Temple and Lehmann bounds for the exponential-cosine screened Coulomb potential in two dimensions, |m| = 1

In the continuum in two dimensions, H = −½∇² + V(r) in atomic units, with V(r) = −e^(−0.1r) cos(0.1r)/r. Bound the lowest level E with |m| = 1, using N-term polynomials in r times r^(3/2) e^(−0.7r) or in r² times r^(3/2) e^(−0.1r²) as reduced radial functions. Errors are relative to the binding energy.

Bounds are rounded outwards (lower ones down, upper ones up). Errors and the gap come from the printed numbers; errors marked "under" are worst cases, rounded up.

Temple's bound, E ≥ ⟨H⟩ − σ²/(ρ − ⟨H⟩) with σ² = ⟨H²⟩ − ⟨H⟩², follows from (H − E)(H − ρ) ≥ 0. It needs a ρ above ⟨H⟩ and no higher than the rest of this sector's spectrum. Interval arithmetic shows V + 0.375/r² ≥ −0.0085 − 0.00489888/sinh²(0.27r) − 0.487194345 sech²(0.27r). That Pöschl–Teller potential, a constant plus ½[α²s(s − 1)/sinh²(αr) − α²b(b + 1) sech²(αr)] with α = 0.27, s = 0.84 and b = 3.19, adds ½[−α²(b − s − 2n)²] to that constant for n nodes. It therefore has its second level at −0.0085 + ½[−(0.27·0.35)²] ≈ −0.0130, so take ρ = −0.013. For reference, node counting gives −0.125264156 < E < −0.125264154. The tables give the N-term Ritz upper bound, that state's variance and Temple bound, and Lehmann's lower bound. Brackets give errors from the middle of the node count's interval.

For u = r^(3/2) e^(−0.7r), Hu/u = 1.05/r − 0.245 − cos(0.1r)e^(−0.1r)/r. ⟨1/r⟩ = 7/15 ≈ 0.466667 and ⟨cos(0.1r)e^(−0.1r)/r⟩ = 533022/1442897 ≈ 0.369411, so ⟨H⟩ ≈ −0.124411. The square is 1.1025/r² − 0.5145/r + 0.060025 − 2.1 cos(0.1r)e^(−0.1r)/r² + 0.49 cos(0.1r)e^(−0.1r)/r + cos²(0.1r)e^(−0.2r)/r², so ⟨H²⟩ ≈ 0.3601500 − 0.2401000 + 0.0600250 − 0.5896731 + 0.1810114 + 0.2443917 ≈ 0.0158050 and σ² ≈ 0.0003269. Temple subtracts 0.0003269/0.1114 ≈ 0.002934.
With u normalized and ru added, the matrices of 1, H and H² are S ≈ [[1, 2.85714], [2.85714, 10.2041]], H ≈ [[−0.124411, −0.375628], [−0.375628, −0.891416]] and G ≈ [[0.015805, 0.0409337], [0.0409337, 0.283129]]. From the unrounded entries, Ritz's equation is λ² + 0.0070912995λ − 0.014795158 ≈ 0. Lehmann's bound, the best Temple bound in the span, is the root below ρ of det(G − ρH − λ(H − ρS)), here λ² − 0.55306309λ − 0.084990223 ≈ 0.
N | Ritz | its σ² | its Temple bound | Lehmann
1 | −0.12441 (0.68%) | 0.000327 | −0.1274 (1.7%) | −0.1274 (1.7%)
2 | −0.125232 (0.026%) | 0.0000203 | −0.12542 (0.12%) | −0.125290 (0.021%)
3 | −0.1252627 (0.0012%) | 1.80×10⁻⁶ | −0.125279 (0.012%) | −0.1252662 (0.0016%)
4 | −0.125264138 (0.000014%) | 1.79×10⁻⁸ | −0.12526430 (0.00012%) | −0.125264170 (0.000012%)
6 | −0.1252641549 (under 9×10⁻⁷%) | 3.93×10⁻¹¹ | −0.1252641553 (under 2×10⁻⁶%) | −0.1252641550 (under 8×10⁻⁷%)
At N = 6 (70 ms), the Ritz state's innermost 1% of probability carries 75% of σ², and its outermost 1% carries 6%.

For u = r^(3/2) e^(−0.1r²), Hu/u = 0.4 − 0.02r² − cos(0.1r)e^(−0.1r)/r. ⟨r²⟩ = 10 and ⟨cos(0.1r)e^(−0.1r)/r⟩ ≈ 0.2990964, so ⟨H⟩ ≈ −0.0990964. The square is 0.16 − 0.016r² + 0.0004r⁴ − 0.8 cos(0.1r)e^(−0.1r)/r + 0.04r cos(0.1r)e^(−0.1r) + cos²(0.1r)e^(−0.2r)/r², so ⟨H²⟩ ≈ 0.16000 − 0.16000 + 0.06000 − 0.23928 + 0.08051 + 0.13186 ≈ 0.03309 and σ² ≈ 0.02327. Temple subtracts 0.02327/0.08610 ≈ 0.2703.
Adding r²u gives S ≈ [[1, 10], [10, 150]], H ≈ [[−0.0990964, −1.01265], [−1.01265, −2.93705]] and G ≈ [[0.0330932, 0.216564], [0.216564, 4.43316]]. From the unrounded entries, Ritz's equation is λ² − 0.0490291λ − 0.0146881 ≈ 0. Lehmann's is λ² − 0.0730797λ − 0.141785 ≈ 0.
N | Ritz | its σ² | its Temple bound | Lehmann
1 | −0.099 (21%) | 0.0233 | −0.370 (195%) | −0.370 (195%)
2 | −0.099 (21%) | 0.02287 | −0.365 (191%) | −0.342 (173%)
3 | −0.1156 (7.7%) | 0.0184 | −0.295 (136%) | −0.240 (92%)
4 | −0.1160 (7.4%) | 0.0188 | −0.299 (139%) | −0.237 (89%)
6 | −0.1203 (4.0%) | 0.0167 | −0.276 (120%) | −0.207 (65%)
8 | −0.1221 (2.5%) | 0.0150 | −0.260 (108%) | −0.192 (53%)
At N = 8 (1.5 s), the Ritz state's innermost 1% of probability carries 76% of σ², and its outermost 1% carries 1%.

With ρ = −0.013, the tables give at best −0.1252641550 ≤ E ≤ −0.1252641549, a gap of 8.0×10⁻⁸%.